Contact forces on a line: energy bounds for AAAABC with masses 1 : 2 : 2

Particles on a continuous line, at zero total momentum, have H = Σpᵢ²/2mᵢ − Σgᵢⱼ δ(xᵢ − xⱼ), with ħ = 1, masses m_A = 1, m_B = 2 and m_C = 2, and couplings g_AA = 1, g_AB = 1, g_AC = 1 and g_BC = 2. Like particles are bosons. Bound the bottom E of the spectrum of AAAABC, and test its stability.

Bounds given as decimals are rounded outwards (lower ones down, upper ones up), and decimal values of ε down. Percentages come from the printed numbers.

Pairs. If the kinetic energy is shared out as Σaᵢⱼpᵢⱼ², with pᵢⱼ conjugate to xᵢ − xⱼ, each attractive pair contributes at least −g²/4a. With μ the reduced mass, the naive a = 1/(10μ) drops the pairs' overall motion, and Hall and Post's a = (mᵢ + mⱼ)/(2μΣm) does not. Their optimized version also mixes spectators' momenta into each pᵢⱼ (particles are numbered alphabetically). Percentages are gaps to the best upper bound, relative to its size.
The attractive pairs AA, AB, AC and BC get a = (1/5, 3/20, 3/20, 1/10) and E ≥ 6 × (−5/4) + 4 × (−5/3) + 4 × (−5/3) − 10 = −185/6 (136%), or a = (1/4, 9/32, 9/32, 1/4) and E ≥ 6 × (−1) + 4 × (−8/9) + 4 × (−8/9) − 4 = −154/9 (31%). With p₁₂ = (p₁ − p₂)/2, p₁₅ = (p₁ − p₅)/2 − (1/6)(p₂ + p₃ + p₄) − (2/9)p₆, p₁₆ = (p₁ − p₆)/2 − (1/6)(p₂ + p₃ + p₄) − (2/9)p₅ and p₅₆ = (p₅ − p₆)/2, the shares can be a = (0.2869, 0.2396, 0.2396, 0.3520), rounded down, and E ≥ −16.42 (26%).

Orderings. Cut space into the orderings of the particles, and split each contact's g into shares y and y′ for the two orderings that meet there. In one ordering, give the particles numbers u that step up by y from left to right. Completing the squares |∂ᵢΨ + 2mᵢuᵢΨ|², with Σmu shifted to 0, absorbs those shares and leaves the energy ε = −2[Σmu² − (Σmu)²/Σm], so E ≥ min ε. One choice is y = g/2. Another is Barta's, 2mᵢuᵢ = −∂ᵢ ln ψ for ψ = exp(−Σκᵢⱼ|xᵢ − xⱼ|) with κ = μg, and then ε is ψ's local energy. Mirror images are counted together.
Here κ = 1/2 (AA), 2/3 (AB), 2/3 (AC) and 2 (BC).
ordering | ε for y = g/2 | 2mu from ψ | its ε
AAAABC | −67/4 | −17/6, −11/6, −5/6, 1/6, 2/3, 14/3 | −209/18
AAAACB | −67/4 | −17/6, −11/6, −5/6, 1/6, 2/3, 14/3 | −209/18
AAABAC | −183/16 | −17/6, −11/6, −5/6, −2/3, 3/2, 14/3 | −229/18
AAABCA | −247/16 | −17/6, −11/6, −5/6, −2/3, 10/3, 17/6 | −233/18
AAACAB | −183/16 | −17/6, −11/6, −5/6, −2/3, 3/2, 14/3 | −229/18
AAACBA | −247/16 | −17/6, −11/6, −5/6, −2/3, 10/3, 17/6 | −233/18
AABAAC | −47/4 | −17/6, −11/6, −2, 1/2, 3/2, 14/3 | −241/18
AABACA | −159/16 | −17/6, −11/6, −2, 1/2, 10/3, 17/6 | −245/18
AABCAA | −15 | −17/6, −11/6, −2, 2, 11/6, 17/6 | −241/18
AACAAB | −47/4 | −17/6, −11/6, −2, 1/2, 3/2, 14/3 | −241/18
AACABA | −159/16 | −17/6, −11/6, −2, 1/2, 10/3, 17/6 | −245/18
ABAAAC | −207/16 | −17/6, −10/3, −1/2, 1/2, 3/2, 14/3 | −245/18
ABAACA | −11 | −17/6, −10/3, −1/2, 1/2, 10/3, 17/6 | −83/6
ACAAAB | −207/16 | −17/6, −10/3, −1/2, 1/2, 3/2, 14/3 | −245/18
BAAAAC | −15 | −14/3, −3/2, −1/2, 1/2, 3/2, 14/3 | −241/18
Halving is limited by AAAABC, where u = (0, 1/2, 1, 3/2, 2, 3) and E ≥ −2[59/2 − 13²/8] = −67/4 (28%). Barta's choice is limited by ABAACA, and gives E ≥ −83/6 (5.9%).

Best shares. Maximizing min ε, with y + y′ ≥ g at each contact, is a convex problem, whose solution is rounded here. The last column compares its multipliers with the orderings' probabilities in the best one-term trial state, each rounded so that they add up to 1.
ordering | y | ε | probability
AAAABC | 0.5, 0.5, 0.5, 0.214, 1 | −13.08 | 0.060 / 0.065
AAAACB | 0.5, 0.5, 0.5, 0.214, 1 | −13.08 | 0.060 / 0.065
AAABAC | 0.5, 0.5, 0.354, 0.786, 0.501 | −13.08 | 0.058 / 0.060
AAABCA | 0.5, 0.5, 0.304, 1, 0.499 | −13.08 | 0.101 / 0.100
AAACAB | 0.5, 0.5, 0.354, 0.786, 0.501 | −13.08 | 0.058 / 0.060
AAACBA | 0.5, 0.5, 0.304, 1, 0.499 | −13.08 | 0.101 / 0.100
AABAAC | 0.5, 0.481, 0.646, 0.5, 0.464 | −13.07 | 0.051 / 0.051
AABACA | 0.5, 0.441, 0.696, 0.6, 0.536 | −13.07 | 0.087 / 0.085
AABCAA | 0.5, 0.4, 1, 0.4, 0.5 | −13.08 | 0.115 / 0.111
AACAAB | 0.5, 0.481, 0.646, 0.5, 0.464 | −13.07 | 0.051 / 0.051
AACABA | 0.5, 0.441, 0.696, 0.6, 0.536 | −13.07 | 0.087 / 0.085
ABAAAC | 0.6, 0.519, 0.5, 0.5, 0.432 | −13.07 | 0.040 / 0.039
ABAACA | 0.568, 0.559, 0.5, 0.559, 0.568 | −13.08 | 0.067 / 0.066
ACAAAB | 0.6, 0.519, 0.5, 0.5, 0.432 | −13.07 | 0.040 / 0.039
BAAAAC | 0.4, 0.5, 0.5, 0.5, 0.4 | −13.08 | 0.024 / 0.023
So E ≥ −13.08, and with six decimals in y, E ≥ −13.0729 (0.064%, 0.1 s).

Upper bounds. The state exp(−Σ c × gap between neighbours) is continuous if each rate c depends only on the two groups that the gap separates, and an ordering then has weight Π1/c, as does its mirror image.
Barta's ψ has c = 17/6 (A|AAABC), 14/3 (B|AAAAC), 14/3 (C|AAAAB), 14/3 (AA|AABC), 37/6 (AB|AAAC), 37/6 (AC|AAAB), 16/3 (BC|AAAA), 11/2 (AAA|ABC) and 20/3 (AAB|AAC), and the weighted mean of its ε gives E ≤ −13.04. Rates (2.8, 4.7, 4.7, 4.7, 6.1, 6.1, 5.6, 5.6, 6.6) give −13.0597, and a sum of six such terms gives −13.0646 (4.1 s).

Result. The same method bounds the fragments, whose energies are the break-up thresholds. For the whole cluster, −13.0729 ≤ E ≤ −13.0646. The thresholds obey E(AAABC) ≥ −8.4964, E(AAAAB) ≥ −5.6651, E(AAAAC) ≥ −5.6651 and E(AABC) + E(AA) ≥ −5.5382, and the rest are no lower than the last, so AAAABC is stable by at least 4.5.